Weighted clusters for a compass-type model on the centred pyrochlore lattice, K = (1, 1, 1)

Spins 1/2 with Pauli matrices σ = (X, Y, Z) sit on the infinite centred pyrochlore lattice (an extra site inside every tetrahedron). Its 3D cell has six sites (A1 to A4, B1, B2), and A4(0,0,−1) is A4 shifted by (0,0,−1) cells. Each cell's 20 bonds form three symmetry classes:
class 1, K₁ = 1: x-bonds A1–A2, A1–A4(0,0,−1), A2–A3(1,−1,0), A3–A4; y-bonds A1–A2(0,1,0), A1–A4, A2–A3, A3–A4(−1,0,−1) (making a connected net)
class 2, K₂ = 1: x-bonds A1–A3(1,0,0), A2–A4; y-bonds A1–A3, A2–A4(0,−1,−1) (making chains)
class 3, K₃ = 1: x-bonds A1–B2, A2–B1(0,−1,0), A3–B2, A4–B1(0,0,1); y-bonds A1–B1, A2–B2, A3–B1(−1,0,0), A4–B2 (spokes, making a connected net)
H = Σ K σᵞᵢσᵞⱼ counts each bond once. Here γ is the bond's own axis. Bound the ground-state energy per site, e.

Bounds are rounded outwards (lower ones down, upper ones up). Unless stated otherwise, gaps and percentages come from the printed numbers.

Let k₁, k₂, k₃ be the means of ⟨σᵞσᵞ⟩ over each class. Then e = (4/3)k₁ + (2/3)k₂ + (4/3)k₃. A symmetry that permutes the bonds' axes permutes X, Y and Z with them, by a rotation that includes time reversal if the permutation is odd. A site's half of its bonds splits by axis into anticommuting sums, with norms (2, 2) at A1 and (1, 1) at B1. Their squares add, so e ≥ −(2/3)√(2² + 2²) − (1/3)√(1² + 1²) ≥ −2.3571.

Any state bounds e from above. These repeat a unit along the given cell vectors, perhaps with commuting or disjoint gates on top, so that interval arithmetic can evaluate them on the infinite lattice.
optimized unit | repeated by | e ≤
24 unentangled spins | (1,0,2) (1,0,0) (1,−2,0) | −1.2375
24 spins with 80 commuting gates exp(−iθSᶻSᶻ), one a bond, in local axes | (1,0,2) (1,0,0) (1,−2,0) | −1.3093
one 16-site and one 8-site cluster | (1,0,2) (1,0,0) (1,−2,0) | −1.2889
one 16-site and one 8-site cluster joined by four 4-site gates | (1,0,0) (1,−1,1) (0,2,2) | −1.3159

For Anderson's cluster bound, spread one cell's total couplings, 8 for k₁, 4 for k₂ and 8 for k₃, over the matching terms in a cluster, to make an operator W. Averaged over its symmetry copies, ⟨W⟩ = 6e in the ground state, so e ≥ λ/6 for its lowest eigenvalue λ. The weights can be tuned, and other terms added with weights that cancel over equivalent places, since neither changes that average. These are five of 38 clusters tried with tuned weights, each the best trade-off of bound and simplicity in its size range, except III, picked as a weaker contrast:
I, B1 with its four neighbours and one further site: B1, A1, A2(0,1,0), A3(1,0,0), A4(0,0,−1), B2(0,0,−1)
II, a 5-site simplex with three of its 16 neighbours: A1, A2, A3, A4, B2, B1(−1,0,0), A1(−1,0,0), A2(−1,1,0)
III, a tetrahedron with four of its 17 neighbours: A1, A2, A3, A4, B1, B1(−1,0,0), B1(0,−1,0), B1(0,0,1)
IV, A1 with its eight neighbours and two further sites: A1, B1, B2, A2, A2(0,1,0), A3, A3(1,0,0), A4, A4(0,0,−1), B1(−1,0,0), B2(1,0,0)
V, a triangle with its ten neighbours: A1, A3, B2, B1, B1(−1,0,0), A2(0,1,0), A4(−1,0,−1), A4(0,0,−1), A2(−1,1,0), A1(−1,0,0), A3(1,0,0), A2, A4

The table has certified lower bounds on e, with the number of free weights in brackets. The gap is from a row's best bound to the best trial state's energy, relative to that energy's magnitude, 1.3159.
cluster | sites | bonds by class | equal weights | tuned weights | added pair terms | added four-site terms | gap | seconds
I | 6 | 4+2+5 | −1.6018 | −1.4828 (8) | −1.4771 (25) | −1.4748 (100) | 12% | 0.5
II | 8 | 6+3+7 | −1.7019 | −1.4686 (13) | −1.4369 (51) | not run | 9.2% | 1
III | 8 | 4+2+4 | −2.2986 | none free | none free | none free | 75% | 0.1
IV | 11 | 8+4+10 | −1.5486 | −1.4315 (8) | −1.4092 (36) | not run | 7.1% | 11
V | 13 | 12+6+12 | −1.4477 | −1.4182 (13) | −1.3958 (62) | not run | 6.1% | 45
On V, tuned weights close 22% of the gap from −1.4477 and added pair terms 17%. The 6 sites of I beat the 8 of III by 0.8238.

Number the sites of V from 1 to 13. Each row's terms share its weight evenly.
for | terms | equal weight | mean in a ground state of that W | tuned weight
k₁ | 1–6, 2–7 | 4/3 | −0.218 | 0.97
k₁ | 1–8, 2–9 | 4/3 | −0.232 | 1.01
k₁ | 1–12, 2–13 | 4/3 | −0.359 | 2.29
k₁ | 1–13, 2–12 | 4/3 | −0.411 | 2.18
k₁ | 6–11, 7–10 | 4/3 | −0.607 | 0.79
k₁ | 8–11, 9–10 | 4/3 | −0.523 | 0.76
k₂ | 1–2 | 2/3 | −0.199 | 1.2
k₂ | 1–11, 2–10 | 4/3 | −0.232 | 0.97
k₂ | 6–8, 7–9 | 4/3 | −0.607 | 0.76
k₂ | 12–13 | 2/3 | −0.597 | 1.07
k₃ | 1–3, 2–3 | 4/3 | −0.414 | 2.37
k₃ | 1–4, 2–5 | 4/3 | −0.218 | 1.09
k₃ | 3–12, 3–13 | 4/3 | −0.580 | 2.14
k₃ | 4–6, 5–7 | 4/3 | −0.501 | 0.76
k₃ | 4–8, 5–9 | 4/3 | −0.607 | 0.82
k₃ | 4–11, 5–10 | 4/3 | −0.607 | 0.82
Equal weights let k₃ be −0.607 on 4–11 but −0.218 on the equivalent 1–4. Tuning gives these two terms the weights 0.41 and 0.55, and both means become −0.465 in a mixture of the tuned W's lowest states. With these rounded weights, interval Cholesky factorization proves W ≥ −8.5088, so e ≥ −1.4182.

That optimum still tells apart operators that the lattice makes equivalent. Added terms equalize the sets (a), (b) and (c) in turn, each the best of up to four tried, using 13 of the 49 further free weights.
set | added terms | mean just before its turn | weight
(a) | Z₁Z₆, Z₂Z₇ | 0.080 | −0.03
(a) | Z₁Z₈, Z₂Z₉ | 0.070 | −0.16
(a) | Z₁Z₁₂, Z₂Z₁₃ | 0.064 | −0.23
(a) | Z₁Z₁₃, Z₂Z₁₂ | 0.085 | 0.14
(a) | Z₆Z₁₁, Z₇Z₁₀ | 0.109 | 0.27
(a) | Z₉Z₁₀, Z₈Z₁₁ | 0.215 | 0.01
(b) | Z₁Z₂ | 0.097 | −0.17
(b) | Z₁Z₁₁, Z₂Z₁₀ | 0.110 | −0.12
(b) | Z₆Z₈, Z₇Z₉ | 0.211 | 0.16
(b) | Z₁₂Z₁₃ | 0.172 | 0.13
(c) | X₁X₆, X₂X₇ | 0.101 | −0.14
(c) | Y₁Y₈, Y₂Y₉ | 0.106 | 0.05
(c) | Y₁Y₁₂, Y₂Y₁₃ | 0.136 | 0.41
(c) | X₁X₁₃, X₂X₁₂ | 0.076 | −0.4
(c) | Y₆Y₁₁, Y₇Y₁₀ | 0.065 | −0.41
(c) | X₉X₁₀, X₈X₁₁ | 0.175 | 0.49
The 16 earlier weights are now 1.26, 1.48, 2, 2.04, 0.56, 0.66, 1.35, 1.32, 0.63, 0.7, 2.37, 1.44, 1.66, 0.79, 0.79, 0.95. With this rounding, W ≥ −8.4322, so e ≥ −1.4054, a gain of 0.0128. With unrounded weights, the three steps bring 35%, 14% and 51% of the gain. The table's −1.3958 comes from a separate certificate, with all 62 free weights tuned to seven decimals.

The best lower bound is the table's entry for V with added pair terms, whose certificate isn't printed. So −1.3958 ≤ e ≤ −1.3159, which is 0.0784 to 0.1583 below the unentangled state's −1.2375.
uncertified mean | optimum of cluster V | best trial state | difference × coefficient in e
k₁ | −0.4030 | −0.3736 | 0.0392
k₂ | −0.3808 | −0.3518 | 0.0193
k₃ | −0.4534 | −0.4375 | 0.0212
The last column adds up to 0.0797, which differs from cluster V's gap of 0.0799 owing to rounding.

Retuning cluster IV, without added terms, at other values of K₂ gives these bounds, beside its uncertified means:
K₂ | e ≥ | k₁ | k₂ | k₃
0.25 | −1.4841 | −0.58 | 0.42 | −0.59
0.5 | −1.4180 | −0.57 | 0.37 | −0.58
0.75 | −1.3771 | −0.50 | −0.09 | −0.50
1.25 | −1.5103 | −0.39 | −0.51 | −0.42
1.5 | −1.6002 | −0.36 | −0.56 | −0.41
2 | −1.8002 | −0.31 | −0.63 | −0.40
Used as a trial state at another K₂, the original ground state has energy e + ((2/3)k₂)(K₂ − 1), which can't be below that row's bound. Since e ≤ −1.3159, K₂ = 2 gives k₂ ≥ (−1.8002 + 1.3159)/(2/3) ≥ −0.727 and K₂ = 0.5 gives k₂ ≤ (−1.4180 + 1.3159)/(−1/3) ≤ 0.307.